Certifying the spin gap of a star with 4 arms in the Hubbard model

The five sites have one orbital each, and the four bonds are 1–2, 1–3, 1–4 and 1–5. The Hamiltonian is H = −t Σ hᵢⱼ + U Σ nᵢ↑nᵢ↓, where hᵢⱼ = Σσ (c†ᵢσ cⱼσ + h.c.) hops along a bond. Here t = 1 and U = 4, so energies are in units of t.

For five electrons in this finite lattice model, E(S) is the lowest energy with total spin S. Which spin lies lowest, and by how much?

Bounds are rounded outwards (lower ones down, upper ones up, after a tiny safety margin that can shift even round values). Gaps and percentages come from the rounded numbers.

The one-electron levels are ±2 and 0 (three times), so five free electrons leave an open shell, with three in the three orbitals at 0. That level is spanned by |2⟩ − |3⟩, |2⟩ − |4⟩ and |2⟩ − |5⟩. Sites 2, 3, 4 and 5 form one sublattice, against one in the other, so Lieb's theorem gives S = 3/2, but not the size of the gap.

S | multiplets | free electrons | E(S) ≤ (numerical eigenvector)
1/2 | 75 | −4.00 | −1.695
3/2 | 24 | −4.00 | −1.999
5/2 | 1 | 0.00 | 0.001

The trial states suggest Δ = E(1/2) − E(3/2) ≈ 0.304, but a positive lower bound on Δ needs a lower bound on E(1/2) above −1.999. We minimize ⟨H⟩ over moments for which ⟨A†B⟩ is a positive semidefinite matrix, and verify the dual solution in interval arithmetic. The sector enters as ⟨A†Z⟩ = 0 for Z = Σnᵢ − 5 and the total Sᶻ − S and S⁺, which annihilate a multiplet's top state. Operators that lead to an impossible sector are set to annihilate the state. Moments are averaged over particle–hole conjugation and the 24 permutations of the sites that preserve H. Rung 0 draws A and B from 1, cᵢσ, nᵢ, nᵢ↑nᵢ↓, cᵢ↑cᵢ↓ and the spins Sᵢ, and each later rung adds a family, all together with adjoints, spin-rotated images and i ↔ j.

rung | added | moments | seconds | E(1/2) ≥ | E(3/2) ≥ | Δ ≥ | Δ ≤
0 | – | 19 and 19 | 0.06 | −4.001 | −4.001 | −2.002 | 2.306
1 | nᵢ↓cᵢ↑ on the 5 sites | 24 and 24 | 0.05 | −2.433 | −2.030 | −0.434 | 0.335
2 | Sᶻᵢcⱼ↑ + S⁻ᵢcⱼ↓ on the 4 bonds | 32 and 32 | 0.07 | −1.783 | −2.002 | 0.216 | 0.307
3 | Sᶻᵢcₖ↑ + S⁻ᵢcₖ↓ on the 6 pairs i, k two bonds apart | 43 and 43 | 0.08 | −1.771 | −2.001 | 0.228 | 0.306
4 | c†ⱼ↓cᵢ↑cᵢ↓ on the 4 bonds | 53 and 53 | 0.09 | −1.767 | −2.001 | 0.232 | 0.306
5 | nᵢcⱼ↑ on the 4 bonds | 61 and 61 | 0.1 | −1.749 | −2.001 | 0.250 | 0.306
6 | c†c and cc on all 10 pairs (the D, Q and G conditions) | 67 and 67 | 0.1 | −1.729 | −2.001 | 0.270 | 0.306
7 | the spin-½ parts of c†cc, one factor per site, on the 6 connected triples | 79 and 79 | 0.2 | −1.709 | −2.001 | 0.290 | 0.306

Rung 2 is the first to prove Δ > 0, and the last bracket is 5.3% as wide as the expected gap. For the other spins, a certified diagonalization gives E(5/2) ≥ −0.001. So the ground state is a quartet, and these bounds put every other spin at least 0.290 higher. Here the sectors are small enough for verified Cholesky factorizations of H − E. With the numerical eigenvectors they give −1.6953 ≤ E(1/2) ≤ −1.6952 and −2.0001 ≤ E(3/2) ≤ −1.9999, so 0.3046 ≤ Δ ≤ 0.3049. The differences of each rung's two lower bounds, −0.403, 0.219, 0.230, 0.234, 0.252, 0.272 and 0.292 from rung 1 on, are only estimates, and rung 1 has the sign opposite to the trial states'.

Fixing Sᶻ = 1/2 alone could never prove this order, since the quartet has such a component too. At rung 7 the bound with no condition on the spin is −2.001, against −1.709 for S = 1/2.

Some uncertified moments at rung 7, beside the symmetry-averaged trial states', are:

moment | S = 1/2, optimum | S = 1/2, trial | S = 3/2, optimum | S = 3/2, trial
⟨Sᶻ₁⟩ | −0.105 | −0.107 | −0.182 | −0.182
⟨Sᶻ₂⟩ | 0.151 | 0.152 | 0.420 | 0.420
⟨h₁₂⟩ | 0.738 | 0.728 | 0.818 | 0.818
electrons per orbital at −2.000 | 1.738 | 1.728 | 1.818 | 1.818
electrons per orbital at 0.000 | 1.000 | 1.000 | 1.000 | 1.000
electrons per orbital at 2.000 | 0.262 | 0.272 | 0.182 | 0.182

For other values of U the first rungs give these lower bounds on Δ.

U | E(3/2) ≤ | E(1/2) ≤ | difference | rung 1 | rung 2 | rung 3 | rung 4 | rung 5 | rung 6 | rung 7
−8 | −10.948 | −18.489 | −7.541 | −7.893 | −7.711 | −7.660 | −7.574 | −7.548 | −7.544 | −7.542
−2 | −5.517 | −7.213 | −1.696 | −1.929 | −1.877 | −1.875 | −1.750 | −1.715 | −1.700 | −1.698
1 | −3.356 | −3.168 | 0.188 | −0.169 | 0.060 | 0.074 | 0.080 | 0.101 | 0.174 | 0.180
2 | −2.808 | −2.529 | 0.279 | −0.297 | 0.129 | 0.139 | 0.153 | 0.188 | 0.237 | 0.254
8 | −1.173 | −0.955 | 0.218 | −0.437 | 0.196 | 0.199 | 0.200 | 0.204 | 0.207 | 0.216
16 | −0.615 | −0.494 | 0.121 | −0.303 | 0.117 | 0.117 | 0.117 | 0.118 | 0.119 | 0.120